Pairing of 31 active neutrons in orbits of a spherical Nilsson potential: quasi-spin bounds

Above a frozen core, the model keeps six levels (1d5/2, 0g7/2, 2s1/2, 1d3/2, 0h11/2, 1f7/2) at ε = 0, 1, 2, 2.4, 3.5, 7.5 MeV, with room for 3, 4, 1, 2, 6, 4 time-reversed pairs. Of the 31 neutrons, one in 1d5/2 stays unpaired (seniority 1), and its fixed energy 0 is left out. With p_j pairs in level j, and S₊ = Σ S_j₊ creating a pair in any state,
H = 2 p₂ + 4 p₃ + 4.8 p₄ + 7 p₅ + 15 p₆ − G S₊S₋, G = 0.2 MeV.
Bound the lowest energy E in this sector.

Bounds are rounded outwards (lower ones down, upper ones up), and the terms that go into them to the safe side. Gaps come from the printed numbers, unless stated otherwise.

Blocking leaves Ω = 2, 4, 1, 2, 6, 4 places for 15 pairs. The levels are quasi-spins 1, 2, 1/2, 1, 3, 2, with S_j₊S_j₋ = p_j(Ω_j − p_j + 1). The Fermi sea p = (2, 4, 1, 2, 6, 0) gives E ≤ 63.6 − 0.2·(2·1 + 4·1 + 1·1 + 2·1 + 6·1) = 60.6. The total quasi-spin is ≤ 19/2, so its Casimir gives S₊S₋ ≤ 15·5 = 75 and E ≥ 63.6 − 0.2·75 = 48.6. The state φ that attains 75 fills each level to 15/19, and has energy (15/19)·123.6 − 15 ≤ 82.579.

Barta. No off-diagonal element of H is positive, so E is at least the least local energy Hψ/ψ of any ψ > 0. With the amplitude Π x_j^p_j on each placement of the 15 pairs, Hψ/ψ = Σ 2ε_j p_j − G[15 + (Σ p_j/x_j)(Σ (Ω_j − p_j) x_j)]. For x = 1, 0.875, 0.75, 0.703, 0.565, 0.0677, the five lowest of the 93 fillings p and the highest are
(2, 4, 1, 0, 4, 4): 100 − 0.2·(15 + 74.0687·2.536) ≥ 59.432
(2, 4, 1, 2, 2, 4): 95.6 − 0.2·(15 + 73.3738·2.26) ≥ 59.435
(2, 4, 1, 2, 6, 0): 63.6 − 0.2·(15 + 21.3692·0.2708) ≥ 59.442
(2, 4, 1, 1, 3, 4): 97.8 − 0.2·(15 + 73.7212·2.398) ≥ 59.443
(2, 4, 0, 0, 5, 4): 103 − 0.2·(15 + 74.5052·2.721) ≥ 59.454
(0, 4, 1, 2, 6, 2): 93.6 − 0.2·(15 + 48.9113·2.1354) ≥ 69.710
So E ≥ 59.432.

Two-level pieces. Write H as a sum of five pieces, each with one step of the spectrum and a share of G, so that E is at least the sum of their minima. With q pairs above level k, a piece is tridiagonal in q, for two quasi-spins that Perron–Frobenius makes maximal.
k | piece | quasi-spins | q | lowest ≥
1 | 2 q − 0.00002 S₊S₋ | 1, 17/2 | 13 to 15 | 25.9986
2 | 2 q − 0.00002 S₊S₋ | 3, 13/2 | 9 to 13 | 17.9989
3 | 0.8 q − 0.00002 S₊S₋ | 7/2, 6 | 8 to 12 | 6.3990
4 | 2.2 q − 0.00002 S₊S₋ | 9/2, 5 | 6 to 10 | 13.1992
5 | 8 q − 0.19992 S₊S₋ | 15/2, 2 | 0 to 4 | −3.5359
Piece 1 has diagonal (25.99866, 27.99884, 29.9991) and off-diagonal −0.00002·(√112, √90). Shifted by −25.9986, its pivots are 6.00×10⁻⁵, 2.00, 4.0 > 0.
Piece 2 has diagonal (17.99898, 19.999, 21.9991, 23.99928, 25.99954) and off-diagonal −0.00002·(√240, √330, √288, √156). Shifted by −17.9989, its pivots are 8.00×10⁻⁵, 2.00, 4.00, 6.00, 8.0 > 0.
Piece 3 has diagonal (6.39906, 7.19904, 7.9991, 8.79924, 9.59946) and off-diagonal −0.00002·(√252, √360, √330, √192). Shifted by −6.3990, its pivots are 6.00×10⁻⁵, 0.798, 1.60, 2.40, 3.2 > 0.
Summing all five, E ≥ 60.059.

Pair vibrations (RPA). Close the lowest five levels, with 15 pairs and energy 63.6. Let b = S_j₋/√Ω_j above and S_j₊/√Ω_j below. Then b†b is at most the number of excitations and [b, b†] ≤ 1, so Bogoliubov's sum of squares for true bosons, if stable, still bounds H from below. The modes solve
2/z + 4/(z − 2) + 1/(z − 4) + 2/(z − 4.8) + 6/(z − 7) + 4/(15 − z) = 1/0.2.
At z = 9.0864 the left side is at most 0.22011 + 0.56447 + 0.19661 + 0.46660 + 2.87577 + 0.67641 < 1/0.2, so this chemical potential is stable, and the roots below that are ≤ 0.2331, 2.5824, 4.1356, 5.1722 and 9.0864. Their shifts from the closed levels give the zero-point energy, so E ≥ 63.6 − (0.2331 − 0) − (2.5824 − 2) − (4.1356 − 4) − (5.1722 − 4.8) − (9.0864 − 7) ≥ 60.1903.

Cauchy–Schwarz. Here the hole ordering S₊S₋ = S₋S₊ + 11 does better. With weights w = 0.027746, 0.064432, 0.019201, 0.041596, 0.161807, 0.685218 of sum 1, S₋S₊ ≤ Σ S_j₋S_j₊/w_j, so H ≥ Σ f_j(p_j) − 2.2 with convex f_j:
f₁ = −(0.2/0.027746)(p + 1)(2 − p), increments 0, 14.4165
f₂ = 2 p − (0.2/0.064432)(p + 1)(4 − p), increments −4.2081, 2.0000, 8.2081, 14.4162
f₃ = 4 p − (0.2/0.019201)(p + 1)(1 − p), increments 14.4161
f₄ = 4.8 p − (0.2/0.041596)(p + 1)(2 − p), increments 4.8000, 14.4163
f₅ = 7 p − (0.2/0.161807)(p + 1)(6 − p), increments 2.0558, 4.5279, 7.0000, 9.4721, 11.9442, 14.4162
f₆ = 15 p − (0.2/0.685218)(p + 1)(4 − p), increments 14.4162, 15.0000, 15.5838, 16.1675
The 15 smallest increments end at 14.4163 (next: 14.4165) and give p = (1, 4, 1, 2, 6, 1), so E ≥ −14.4165 + 8 + 4 + 9.6 + 42 + 13.24873 − 2.2 ≥ 60.23223.

The projected BCS state (S₁₊ + 0.86 S₂₊ + 0.73 S₃₊ + 0.67 S₄₊ + 0.52 S₅₊ + 0.02 S₆₊)¹⁵|blocked⟩/15! has a squared norm of about 1.33×10⁻⁵, the t¹⁵ coefficient of (1 + t)² (1 + 0.7396 t)⁴ (1 + 0.5329 t) (1 + 0.4489 t)² (1 + 0.2704 t)⁶ (1 + 0.0004 t)⁴. It has ⟨p⟩ ≈ 2.00, 3.99, 0.997, 1.99, 5.97, 0.0554 and, from unrounded values, Σ 2ε_j⟨p_j⟩ ≤ 64.130479 and ⟨S₊S₋⟩ ≥ 19.43868, so E ≤ 64.130479 − 0.2·19.43868 ≤ 60.24275. Barta's least and greatest local energies Hψ/ψ for a converged ψ > 0 (93 components, 20 ms) give 60.23718 ≤ E ≤ 60.23719, with ⟨p⟩ ≈ 2.00, 3.99, 0.997, 1.99, 5.96, 0.0588. That upper bound is a gain of 0.36281 MeV on the sea, of which this projected state misses 1.5%.

The column G = 0.2 gives the gap from each lower bound above to 60.23719, as a share of that gain. The other two use their own gains, and retuned, unrounded bounds.
method | G = 0.05 | G = 0.2 | G = 0.8 | time
Casimir | 18473% | 3208% | 139% | <1 ms
Barta | 286% | 222% | 8.5% | 70 ms
two-level pieces | 32% | 49% | 12% | 0.1 s
bosons | 1.3% | 13% | 56% | 0.1 s
Cauchy–Schwarz | 0.025% | 1.4% | 32% | 70 ms